Casimir bounds for Fe₆ as a sulfide-bridged prismane

Sites 1, 3, 5 are Fe³⁺ (s = 5/2); sites 2, 4, 6 are Fe²⁺ (s = 2). H = Σ J Sᵢ·Sⱼ over 12 bonds (model values, cm⁻¹):
J = 200 on 1–2, 1–3, 1–5, 1–6, 2–3, 3–4, 3–5, 4–5, 5–6
J = 100 on 2–4, 2–6, 4–6
Bound E₀, the lowest of its 27,000 energies, by splitting H into solvable pieces.

Bounds, including those in the coupled state's steps, are rounded outwards (lower ones down, upper ones up). Gaps, the slack and its shares come from the printed numbers.

If H is a sum of pieces, E₀ is at least the sum of their lowest eigenvalues. S(A) sums the spins on the sites A, so S(A)² = Σ s(s+1) + 2Σ Sᵢ·Sⱼ. Two such spins of sizes a and b, coupled to c (written a ⊗ b → c), have S(A)·S(B) = [c(c+1) − a(a+1) − b(b+1)]/2. Images are under the 6 symmetries generated by (2 6)(3 5) and (1 3)(4 6).

Minimizing each bond, E₀ ≥ −6×200×2×(5/2 + 1) − 3×200×(5/2)×(5/2 + 1) − 3×100×2×(2 + 1) = −15450. That would need S₁·S(2,3,5,6) = −2×7 − 2×8.75 = −31.5, below its minimum −25.

A star is a site with some of its neighbours. A linear program shares the couplings among stars:
  100 S₁·S(2,3,5,6) ≥ −100×(5/2)×(9 + 1) = −2500; likewise S₃·S(1,2,4,5) and S₅·S(1,3,4,6)
  50 S₂·S(1,3,4) ≥ −50×2×(7 + 1) = −800; likewise S₂·S(1,3,6), S₄·S(2,3,5), S₄·S(3,5,6), S₆·S(1,2,5) and S₆·S(1,4,5)
Pairs in several pieces get their full J: 100 + 2×50 = 200 on 1–2; 2×100 = 200 on 1–3; 2×50 = 100 on 2–4 (and pairs equivalent by symmetry). So E₀ ≥ −3×2500 − 6×800 = −12300. No weights do better: ⟨Sᵢ·Sⱼ⟩ = −6 on 1–2, 1–6, 2–3, 3–4, 4–5, 5–6; −6.5 on 1–3, 1–5, 3–5; −4 on 2–4, 2–6, 4–6 obeys all such inequalities at this energy. But it makes S(1,2,3)² = 23.5 + 2×(−2×6 − 6.5) = −13.5, below its minimum 0.

Adding triangles:
  50 S(1,2,3)² ≥ 0; likewise S(1,5,6)² and S(3,4,5)²
  50 S(1,2,6)² ≥ 50×(1/2)×(3/2) = 37.5; likewise S(2,3,4)² and S(4,5,6)²
  50 S(1,3,5)² ≥ 50×(1/2)×(3/2) = 37.5
Pairs in several pieces get their full J: 2×100 = 200 on 1–2, 1–3 (and pairs equivalent by symmetry). Subtract the squares' s(s+1) terms, 600×8.75 + 450×6 = 7950. So E₀ ≥ 3×37.5 + 37.5 − 7950 = −7800. Bicliques such as S(1,4)·S(2,3,5,6) gain nothing.

S(A)², S(B)² and S(A)·S(B) commute, so mixed pieces are solvable too, bonded or not:
  (325/22) S(1…6)² ≥ (325/22)×(1/2)×(3/2) = 975/88
  50 S₁·S(2,3,5,6) + (25/2) S(2,3,5,6)² is least at 5/2 ⊗ 5 → 5/2: 50×(−15) + (25/2)×30 = −375 [3 images]
  (250/11) S(1,2)·S(3,6) + 25 S(1,2)² − (875/44) S(3,6)² is least at 5/2 ⊗ 9/2 → 2: (250/11)×(−55/4) + 25×(35/4) − (875/44)×(99/4) = −9375/16 [6 images]
Pairs in several pieces get their full J: 2×50 + 325/11 + 25 + 2×250/11 = 200 on 1–2, 1–3; 325/11 + 2×25 − 2×875/22 = 0 on 1–4; 325/11 + 25 + 2×250/11 = 100 on 2–4 (and pairs equivalent by symmetry). Subtract the squares' s(s+1) terms, 150×(35/4) + 150×6 = 4425/2. So E₀ ≥ 975/88 − 3×375 − 6×9375/16 − 4425/2 = −150525/22.

Any state's mean energy bounds E₀ from above. A collinear state with 2, 5 down frustrates 1–3, 1–6, 3–4, 4–6 and gives −2×1250 − 4×1000 − 2×400 + 400 + 2×1000 + 1250 = −3650. In a coupled state Sᵢ acts as gᵢS(A) (projection theorem), with g = 1 at first. Joining A to B adds the energy K times the product S(A)·S(B), where K = Σ J gᵢgⱼ over the bonds between them:
  Align S(1,4) to 9/2: g = 4/9 for s = 2 and 5/9 for s = 5/2.
  Align S(2,5) to 9/2: g = 4/9 for s = 2 and 5/9 for s = 5/2.
  Align S(3,6) to 9/2: g = 4/9 for s = 2 and 5/9 for s = 5/2.
  S(1,4) with S(2,5), 9/2 ⊗ 9/2 → 4: product (20 − 24.75 − 24.75)/2 = −14.75, K = 2×200×(4/9)×(5/9) + 200×(5/9)×(5/9) + 100×(4/9)×(4/9) = 14600/81, energy < −2658.6; g scales by 1/2 and 1/2.
  S(1,2,4,5) with S(3,6), 4 ⊗ 9/2 → 1/2: product (0.75 − 20 − 24.75)/2 = −22, K = 2×200×(5/18)×(5/9) + 2×200×(5/18)×(4/9) + 2×200×(2/9)×(5/9) + 2×100×(2/9)×(4/9) = 14600/81, energy < −3965.4.
So E₀ ≤ −2658.6 − 3965.4 = −6624.0, with S = 1/2.

method | certified E₀ | relative gap to −6641.5
12 bonds | ≥ −15450.0 | 133%
+ 66 stars | ≥ −12300.0 | 85%
+ 8 triangles | ≥ −7800.0 | 17%
+ 30 bicliques | ≥ −7800.0 | 17%
10 pieces as above | ≥ −6842.1 | 3.0%
SDP, ⟨O†O⟩ ≥ 0 for O linear in the spins (4 moments, <0.1 s) | ≥ −7872.5 | 19%
SDP, O quadratic (30 moments, <0.1 s) | ≥ −6715.9 | 1.1%
collinear | ≤ −3650.0 | 45%
coupled | ≤ −6624.0 | 0.26%
diagonalization (blocks ≤ 416, 0.2 s) | −6641.6 to −6641.5 | 0

Uncertified ⟨Sᵢ·Sⱼ⟩, averaged over images, in one of the degenerate ground states (coupled state in brackets): −3.12 (−3.02) on 1–2, −3.69 (−3.78) on 1–3, −2.29 (−2.42) on 2–4. The last split's slack, −6641.5 + 6842.1 = 200.6, divides among its pieces by how far their means in that state (from unrounded correlations) exceed their minima:
piece | mean | minimum | share with images
(250/11) S(1,2)·S(3,6) + 25 S(1,2)² − (875/44) S(3,6)² | −555.4 | −585.9375 | 91%
50 S₁·S(2,3,5,6) + 12.5 S(2,3,5,6)² | −369.3 | −375 | 9%
(325/22) S(1…6)² | 975/88 | 975/88 | 0%

Diagonalization finds S = 1/2 for the ground state. It puts other total spins, led by 3/2, above −6387.9, so at least 253.6 cm⁻¹ higher.